A sum of squares for free fermions on a graph of five sites and seven bonds

The c are fermion operators, and n = c†c. There are N particles. Enclose the lowest eigenvalue E₀ of
  (a) H = −(c†₁c₂ + c†₁c₃ + c†₂c₃ + c†₂c₄ + c†₂c₅ + c†₃c₄ + c†₃c₅ + h.c.); N = 2
  (b) H = −4n₂ − 4n₃ − (c†₁c₂ + c†₁c₃ + c†₂c₃ + 2c†₂c₄ + c†₂c₅ + c†₃c₄ + 2c†₃c₅ + h.c.); N = 2
  (c) H = −(c†₁c₂ − 2c†₁c₃ + c†₂c₃ + c†₂c₄ + c†₂c₅ − 2c†₃c₄ − 2c†₃c₅ + h.c.); N = 2

Bounds are rounded outwards (lower ones down, upper ones up). Unless stated otherwise, percentages come from the rounded numbers as printed.

(a) The aim is to write the energy as a constant plus squares A†A, whose means cannot be negative. H is unchanged by complex conjugation and the site permutations (1 4 5), (1 4) and (2 3). Average the ground state over the group that these generate, and write ≃ between operators that then have equal means. Then H ≃ −12c†₁c₂ − 2c†₂c₃. Take
  A₁ = c₂ − c₃
    A₁†A₁ = n₂ + n₃ − (c†₂c₃ + h.c.) ≃ 2n₂ − 2c†₂c₃
  A₂ = c₁ − 2c₂ + c₄ + c₅
    A₂†A₂ = n₁ + 4n₂ + n₄ + n₅ − (2c†₁c₂ − c†₁c₄ − c†₁c₅ + 2c†₂c₄ + 2c†₂c₅ − c†₄c₅ + h.c.) ≃ 3n₁ + 4n₂ − 12c†₁c₂ + 6c†₁c₄
  A₃ = 2c†₁ + 3c†₂ + 3c†₃ + 2c†₄ + 2c†₅
    A₃†A₃ = 30 − 4n₁ − 9n₂ − 9n₃ − 4n₄ − 4n₅ − (6c†₁c₂ + 6c†₁c₃ + 4c†₁c₄ + 4c†₁c₅ + 9c†₂c₃ + 6c†₂c₄ + 6c†₂c₅ + 6c†₃c₄ + 6c†₃c₅ + 4c†₄c₅ + h.c.) ≃ 30 − 12n₁ − 18n₂ − 72c†₁c₂ − 24c†₁c₄ − 18c†₂c₃
Let W = A₁†A₁ + 4A₂†A₂ + A₃†A₃, and compare it with the energy term by term:
operator | coefficient in W | in 10H
c†₁c₂ | 4·(−12) − 72 = −120 | −120
c†₂c₃ | −2 − 18 = −20 | −20
n₂ | 2 + 4·4 − 18 = 0 | 0
n₁ | 4·3 − 12 = 0 | 0
c†₁c₄ | 4·6 − 24 = 0 | 0
1 | 30 | 0
So 10H ≃ W − 30. As ⟨W⟩ ≥ 0, E₀ ≥ −3.

For an upper bound, take the state (unnormalized; a ket lists its sites' occupations, and its own creation operators stand in the order of those sites):
  2|11000⟩ + 2|10100⟩ + 2|10010⟩ + 2|10001⟩ + |01010⟩ + |01001⟩ + |00110⟩ + |00101⟩ on sites 1, 2, 3, 4 and 5, with ⟨c†₁c₂⟩ = ⟨c†₁c₃⟩ = ⟨c†₂c₄⟩ = ⟨c†₂c₅⟩ = ⟨c†₃c₄⟩ = ⟨c†₃c₅⟩ = 1/5, ⟨c†₂c₃⟩ = 3/10
This gives −12·(1/5) − 2·(3/10) = −3 from the hopping. So ⟨H⟩ = −3. The bounds meet, so E₀ = −3.

(b) H is unchanged by complex conjugation and the site permutation (2 3)(4 5). Average the ground state over the group that these generate, and write ≃ between operators that then have equal means. Then H ≃ −8n₂ − 4c†₁c₂ − 2c†₂c₃ − 8c†₂c₄ − 4c†₂c₅. Take
  A₁ = 4c₁ − 2c₂ − 3c₃ + 3c₄ + 9c₅
    A₁†A₁ = 16n₁ + 4n₂ + 9n₃ + 9n₄ + 81n₅ − (8c†₁c₂ + 12c†₁c₃ − 12c†₁c₄ − 36c†₁c₅ − 6c†₂c₃ + 6c†₂c₄ + 18c†₂c₅ + 9c†₃c₄ + 27c†₃c₅ − 27c†₄c₅ + h.c.) ≃ 16n₁ + 13n₂ + 90n₄ − 40c†₁c₂ + 96c†₁c₄ + 12c†₂c₃ − 66c†₂c₄ − 54c†₂c₅ + 54c†₄c₅
  A₂ = 4c†₁ + 3c†₂ + 22c†₃ + 3c†₄ + 9c†₅
    A₂†A₂ = 599 − 16n₁ − 9n₂ − 484n₃ − 9n₄ − 81n₅ − (12c†₁c₂ + 88c†₁c₃ + 12c†₁c₄ + 36c†₁c₅ + 66c†₂c₃ + 9c†₂c₄ + 27c†₂c₅ + 66c†₃c₄ + 198c†₃c₅ + 27c†₄c₅ + h.c.) ≃ 599 − 16n₁ − 493n₂ − 90n₄ − 200c†₁c₂ − 96c†₁c₄ − 132c†₂c₃ − 414c†₂c₄ − 186c†₂c₅ − 54c†₄c₅
Let W = A₁†A₁ + A₂†A₂:
operator | in W | in 60H
c†₁c₂ | −40 − 200 = −240 | −240
c†₂c₃ | 12 − 132 = −120 | −120
c†₂c₄ | −66 − 414 = −480 | −480
c†₂c₅ | −54 − 186 = −240 | −240
n₂ | 13 − 493 = −480 | −480
n₁ | 16 − 16 = 0 | 0
c†₁c₄ | 96 − 96 = 0 | 0
n₄ | 90 − 90 = 0 | 0
c†₄c₅ | 54 − 54 = 0 | 0
1 | 599 | 0
So 60H ≃ W − 599. Thus E₀ ≥ −599/60 ≥ −9.9834.

For an upper bound, take the state:
  |11000⟩ − |10100⟩ − 7|01100⟩ − |01010⟩ − 3|01001⟩ + 3|00110⟩ + |00101⟩ − |00011⟩ on sites 1, 2, 3, 4 and 5, with ⟨c†₁c₂⟩ = ⟨c†₁c₃⟩ = 7/72, ⟨c†₂c₃⟩ = −7/72, ⟨c†₂c₄⟩ = ⟨c†₃c₅⟩ = 1/3, ⟨c†₂c₅⟩ = ⟨c†₃c₄⟩ = 1/12, ⟨n₂⟩ = ⟨n₃⟩ = 5/6
This gives −4·(7/72) − 2·(−7/72) − 8·(1/3) − 4·(1/12) = −115/36 from the hopping and −8·(5/6) = −20/3 from the site terms. So ⟨H⟩ = −355/36 ≤ −9.8611.

Hence −9.9834 ≤ E₀ ≤ −9.8611, a gap of 3.8% of the energy that the trial state gains by hopping (3.194). Numerically (uncertified) E₀ ≈ −9.9561, so the upper bound has 78% of the slack. Of the unrounded lower bound's slack in the ground state, in shares rounded to add up, the squares in turn hold 82%, 18%.

(c) H is unchanged by complex conjugation and the site permutations (1 4 5) and (1 4). Average the ground state over the group that these generate, and write ≃ between operators that then have equal means. Then H ≃ −6c†₁c₂ + 12c†₁c₃ − 2c†₂c₃. Take
  A₁ = 2c₂ − 3c₃ − 3c₄ − 3c₅
    A₁†A₁ = 4n₂ + 9n₃ + 9n₄ + 9n₅ − (6c†₂c₃ + 6c†₂c₄ + 6c†₂c₅ − 9c†₃c₄ − 9c†₃c₅ − 9c†₄c₅ + h.c.) ≃ 18n₁ + 4n₂ + 9n₃ − 24c†₁c₂ + 36c†₁c₃ + 18c†₁c₄ − 12c†₂c₃
  A₂ = 3c†₁ + c†₂ − 4c†₃ + 3c†₄ + 3c†₅
    A₂†A₂ = 44 − 9n₁ − n₂ − 16n₃ − 9n₄ − 9n₅ − (3c†₁c₂ − 12c†₁c₃ + 9c†₁c₄ + 9c†₁c₅ − 4c†₂c₃ + 3c†₂c₄ + 3c†₂c₅ − 12c†₃c₄ − 12c†₃c₅ + 9c†₄c₅ + h.c.) ≃ 44 − 27n₁ − n₂ − 16n₃ − 18c†₁c₂ + 72c†₁c₃ − 54c†₁c₄ + 8c†₂c₃
  (Σn − 2) ≃ −2 + 3n₁ + n₂ + n₃, whose mean is 0
Let W = 3A₁†A₁ + A₂†A₂ − 11(Σn − 2):
operator | in W | in 15H
c†₁c₂ | 3·(−24) − 18 = −90 | −90
c†₁c₃ | 3·36 + 72 = 180 | 180
c†₂c₃ | 3·(−12) + 8 = −28 | −30
n₂ | 3·4 − 1 − 11 = 0 | 0
n₃ | 3·9 − 16 − 11 = 0 | 0
n₁ | 3·18 − 27 − 11·3 = −6 | 0
c†₁c₄ | 3·18 − 54 = 0 | 0
1 | 44 − 11·(−2) = 66 | 0
So 15H ≃ W − 66 + 6n₁ − 2c†₂c₃. As ⟨W⟩ ≥ 0 and products of n's have means in [0, 1] and the other terms in [−½, ½], E₀ ≥ (−66 − 1)/15 = −67/15 ≥ −4.4667.

For an upper bound, take the state:
  3|11000⟩ + 2|10100⟩ + 6|01100⟩ − 3|01010⟩ − 3|01001⟩ − 2|00110⟩ − 2|00101⟩ on sites 1, 2, 3, 4 and 5, with ⟨c†₁c₂⟩ = ⟨c†₂c₄⟩ = ⟨c†₂c₅⟩ = 4/25, ⟨c†₁c₃⟩ = ⟨c†₃c₄⟩ = ⟨c†₃c₅⟩ = −6/25, ⟨c†₂c₃⟩ = 6/25
This gives −6·(4/25) + 12·(−6/25) − 2·(6/25) = −108/25 from the hopping. So ⟨H⟩ = −4.32.

Hence −4.4667 ≤ E₀ ≤ −4.32, a gap of 3.4% of the energy that the trial state gains by hopping (4.32). Numerically E₀ ≈ −4.3324, so the lower bound has 92% of the slack. The squares hold 6%, 14%, and the leftover terms 80%.